Density-matrix conditions for a 12-site piece of the triangular lattice in the Hubbard model

The sites, with one orbital each, lie on a triangular grid:

                 1
   2   3   4   5   6   7
 8       9      10
  11  12

The 15 nearest-neighbour bonds are 2–3–4–5–6–7, 11–12, 1–5, 1–6, 2–8, 3–9, 4–9, 5–10, 6–10, 8–11 and 9–12. The Hamiltonian is H = −t Σ hᵢⱼ + U Σ nᵢ↑nᵢ↓, where hᵢⱼ = Σσ (c†ᵢσ cⱼσ + h.c.) hops along a bond. Here t = −1 and U = 8, so energies are in units of |t|.

We bound E₀, the lowest energy of this finite lattice model with 12 electrons and any spin, by minimizing ⟨H⟩ under conditions that every two-electron density matrix obeys. The dual solutions are verified in interval arithmetic.

Bounds are rounded outwards (lower ones down, upper ones up). Gaps, gains and their percentages come from the printed numbers.

The one-electron levels are −2, −1.948, −1.716, −1.094, −1, −0.287, 0, 0.397, 1, 1.428, 2.330 and 2.891, so 12 free electrons close a shell below a gap of 0.287. The best determinant found, with Sᶻ = 1, gives E₀ ≤ −3.202 and a Lanczos vector of spin 1 over 853,776 determinants gives E₀ ≤ −4.223, a correlation energy of 1.021.

Averaged over spin rotations and the four permutations of the sites that preserve H, the one- and two-electron density matrices have 2169 distinct entries, which fix ⟨H⟩ and are tied by ⟨Σnᵢ⟩ = 12 and ⟨c†c(Σnᵢ − 12)⟩ = 0. Condition D asks for ⟨A†A⟩ ≥ 0 for every combination A of products cc, which gives blocks of 78 singlet and 66 triplet pairs. Alone, it lets all 66 electron pairs take the ground state of two electrons with the one-body terms divided by 11. That energy is at least −0.3499 for a singlet and −0.3589 for a triplet, so E₀ ≥ 66×(−0.3589) = −23.6874. This puts 6.00 electrons in one orbital.

Q does the same for c†c†, and G for c†c less a constant, with 144 charge and 144 spin operators. T1 and T2 ask for ⟨A†A + AA†⟩ ≥ 0 with A made of ccc or of c†cc, in which three-electron terms cancel. Here their terms lie on at most two sites or on one of the 21 connected triples. Symmetry splits the blocks further.

conditions | largest block | seconds | E₀ ≥ | gap/correlation energy
DQ | 43 | 5.8 | −9.076 | 475%
DG | 74 | 8.2 | −5.328 | 108%
DQG | 74 | 10 | −5.167 | 92%
DQG + T1 | 89 | 13 | −4.845 | 61%
DQG + T2 terms within a bond | 74 | 10 | −5.095 | 85%
DQG + T2 terms on any two sites | 206 | 16 | −4.629 | 40%
DQG + T1 + T2 | 275 | 27 | −4.503 | 27%

The optima found violate the missing conditions by these lowest eigenvalues, for A with a unit vector of coefficients over distinct products of spin orbitals.

optimum | Q (singlet, triplet) | G (charge, spin) | T1 (spin ½, 3/2) | T2 (spin ½, 3/2)
D | −5.0, −2.0 | −30, −8.0 | −4.5, −1.9 | −16, −4.1
DQ | imposed | −1.2, −1.1 | −0.18, −0.11 | −1.2, −1.1
DG | −0.10, −0.030 | imposed | −0.14, −0.045 | −0.21, −0.098
DQG | imposed | imposed | −0.080, −0.044 | −0.13, −0.097
DQG + T1 | imposed | imposed | imposed | −0.069, −0.069

A most violated T2 operator at the DQG optimum has 3%, 84% and 13% of its weight on one, two and three sites. Of the 0.664 that T1 and T2 gain together, T1 alone brings 48% and T2 within bonds 11%. Taking one block out of DQG lowers its unrounded bound by 0.497 for G's spin block, 0.210 for G's charge block, 0.157 for Q's singlets, 0.154 for D's singlets and 0.001 for D's triplets, and by under 0.001 for Q's triplets. Some of the uncertified optimal moments compare with the symmetry-averaged trial state's as follows.

moment | DQ | DQG | all five | trial state
⟨n₁⟩ | 0.999 | 1.002 | 1.009 | 1.008
⟨n₂⟩ | 0.998 | 0.997 | 0.997 | 0.999
⟨n₃⟩ | 1.007 | 1.004 | 1.002 | 1.004
⟨n₄⟩ | 1.000 | 1.000 | 0.997 | 0.992
⟨n₅⟩ | 1.003 | 1.002 | 0.998 | 0.994
⟨n₁↑n₁↓⟩ | 0.023 | 0.032 | 0.037 | 0.033
⟨n₂↑n₂↓⟩ | 0.030 | 0.039 | 0.040 | 0.039
⟨n₃↑n₃↓⟩ | 0.037 | 0.048 | 0.050 | 0.049
⟨n₄↑n₄↓⟩ | 0.031 | 0.045 | 0.047 | 0.037
⟨n₅↑n₅↓⟩ | 0.040 | 0.054 | 0.054 | 0.049
⟨h₁₅⟩ | −0.745 | −0.555 | −0.561 | −0.501
⟨h₁₆⟩ | −0.599 | −0.524 | −0.487 | −0.474
⟨h₂₃⟩ | −0.985 | −0.710 | −0.699 | −0.695
⟨h₂₈⟩ | −0.988 | −0.701 | −0.660 | −0.599
⟨h₃₄⟩ | −0.627 | −0.530 | −0.485 | −0.338
⟨S₁·S₅⟩ | −0.721 | −0.247 | −0.320 | −0.295
⟨S₁·S₆⟩ | −0.495 | −0.218 | −0.246 | −0.269
⟨S₂·S₃⟩ | −1.061 | −0.417 | −0.413 | −0.451
⟨S₂·S₈⟩ | −1.082 | −0.427 | −0.394 | −0.360
natural occupation 5 | 1.675 | 1.406 | 1.363 | 1.369
natural occupation 6 | 1.168 | 1.082 | 1.053 | 1.018
natural occupation 7 | 0.847 | 0.940 | 0.997 | 1.000
natural occupation 8 | 0.344 | 0.666 | 0.681 | 0.684

As the electron number N varies, the first three rungs give these lower bounds.

N | best determinant | trial spin | E₀ ≤ | DQ | DG | DQG | last gap/correlation energy
8 | −7.883 | 1 | −8.944 | −11.792 | −10.035 | −9.842 | 85%
9 | −7.196 | 1/2 | −8.540 | −12.175 | −9.936 | −9.662 | 83%
10 | −6.134 | 0 | −7.522 | −12.091 | −9.350 | −9.044 | 110%
11 | −4.830 | 1/2 | −6.067 | −11.331 | −8.033 | −7.763 | 137%
12 | −3.202 | 1 | −4.223 | −9.076 | −5.328 | −5.167 | 92%
13 | 3.097 | 1/2 | 1.461 | −3.841 | −1.138 | −0.115 | 96%
14 | 9.785 | 1 | 7.622 | 3.126 | 3.866 | 6.307 | 61%